11 repelling beads joined by 12 springs

Classical beads a to k move in three dimensions. Each of the springs ab, ak, bc, bk, cd, ce, ef, fg, fj, gh, gi, hi has the energy r²/2, and each of the 55 pairs of beads adds 1/r², r being their distance. Springs can cross. Enclose the lowest energy E₀.

Bounds are rounded outwards (lower ones down, upper ones up), the best c down, and energies in other dimensions up. Unless stated otherwise, gaps come from the printed bounds, and shares of the gap are rounded so that they add up.

For any w > 0, 1/r² ≥ m(w) − wr²/2 with m = √(2w), and equality at w = 2/r⁴. Giving each pair a weight w leaves Σ m(w) plus a quadratic form in the positions, with the matrix Ω = L − L(w), where L is the springs' graph Laplacian and L(w) that of the weights. So Ω ⪰ 0 proves E₀ ≥ Σ m(w).

Equal weights. The degrees are 2, 3, 3, 1, 2, 3, 3, 2, 2, 1, 2, and det(λ − L) = λ(λ − 3)²(λ⁴ − 8λ³ + 18λ² − 10λ + 1)(λ⁴ − 10λ³ + 32λ² − 36λ + 11). Its lowest nonzero root, 0.12772, must cover the eigenvalue 11w of L(w), so w = 0.01161 (rounded down) and E₀ ≥ 8.38.

Paths. There are 12, 11, 12, 8, 8, 4 pairs at graph distances D = 1, 2, 3, 4, 5, 6. Try w = c/D⁴. By Cauchy–Schwarz a pair's r² is at most D times the sum of r² along a shortest path, so it loads each spring there by c/D³, shared equally among such paths. The loads, divided by c, are
bc fg: 1 + 4/8 + 5/27 + 4/64 + 6/125 + 4/216 = 1.8142
ce ef: 1 + 3/8 + 6/27 + 8/64 + 8/125 + 4/216 = 1.8047
cd fj: 1 + 2/8 + 3/27 + 2/64 + 2/125 = 1.4084
ab bk gh gi: 1 + 1/8 + 2/27 + 1/64 + 2/125 + 2/216 = 1.24
ak hi: 1
Loads up to 1 keep Ω ⪰ 0, so c ≈ 0.5512. The unrounded c gives m ≈ 1.0500, 0.2625, 0.1167, 0.0656, 0.0420, 0.0292 and E₀ ≥ 17.86. Testing Ω directly allows c = 0.6181, for 18.91.

Free weights. E is convex in the Gram matrix of the beads, so its minimum in 10 dimensions is easy to find, and its unrounded distances give the best w, here rounded down.
pairs | D | r | w | m | r in 3D
ab bk gh gi | 1 | 1.261 | 0.79 | 1.2570 | 1.26
ak hi | 1 | 1.170 | 1.06 | 1.4560 | 1.17
bc fg | 1 | 1.443 | 0.461 | 0.9602 | 1.44
cd fj | 1 | 1.309 | 0.68 | 1.1662 | 1.31
ce ef | 1 | 1.433 | 0.474 | 0.9737 | 1.43
ac ck fh fi | 2 | 2.626 | 0.042 | 0.2898 | 2.63
bd gj | 2 | 2.260 | 0.0765 | 0.3912 | 2.26
be eg | 2 | 2.681 | 0.0387 | 0.2782 | 2.68
cf | 2 | 2.865 | 0.0296 | 0.2433 | 2.87
de ej | 2 | 2.277 | 0.0744 | 0.3857 | 2.28
ad dk hj ij | 3 | 3.291 | 0.017 | 0.1844 | 3.29
ae eh ei ek | 3 | 3.800 | 0.00958 | 0.1384 | 3.80
bf cg | 3 | 4.060 | 0.00736 | 0.1213 | 4.06
cj df | 3 | 3.553 | 0.0125 | 0.1581 | 3.55
af ch ci fk | 4 | 5.124 | 0.0029 | 0.0762 | 5.12–5.13
bg | 4 | 5.255 | 0.00262 | 0.0724 | 5.26
bj dg | 4 | 4.622 | 0.00438 | 0.0936 | 4.62
dj | 4 | 4.253 | 0.00611 | 0.1105 | 4.26
ag bh bi gk | 5 | 6.296 | 0.00127 | 0.0504 | 6.22–6.38
aj dh di jk | 5 | 5.614 | 0.00201 | 0.0634 | 5.48–5.74
ah ai hk ik | 6 | 7.311 | 0.0007 | 0.0374 | 7.06–7.54
Ω has the diagonal 0.074, 0.827, 1.246, 0.108, 0.787, 1.246, 0.827, 0.074, 0.074, 0.108, 0.074, and exact elimination finds only the positive pivots 0.07, 0.230, 0.455, 0.01, 0.172, 0.216, 0.151, 0.007, 0.0005, 0.0002. So E₀ ≥ 20.782. Weights of 14 digits (0.02 s) give 20.80089, and with the best of 150 descents in 3D,
20.80089 ≤ E₀ ≤ 20.80141.

Relative to the upper bound, the gap is 60% with equal weights, 14% with paths, 9.1% with the best c and 0.0025% with free weights. The relaxed optimum spans 5 dimensions (numerically), with Σx² = 74.8, 4.92, 4.61, 0.685, 0.685 along its principal axes. The trial has Σx² = 74.9, 5.46, 5.37. Of the gap, from unrounded values, 0.1% is the quadratic form Ω, and the tangents lose 99.9%, led by the rows of aj (55.5%), ah (31.8%) and ag (12.0%). The best energies found in 1D (35.4765) and in 2D (20.8170) obey the same bound.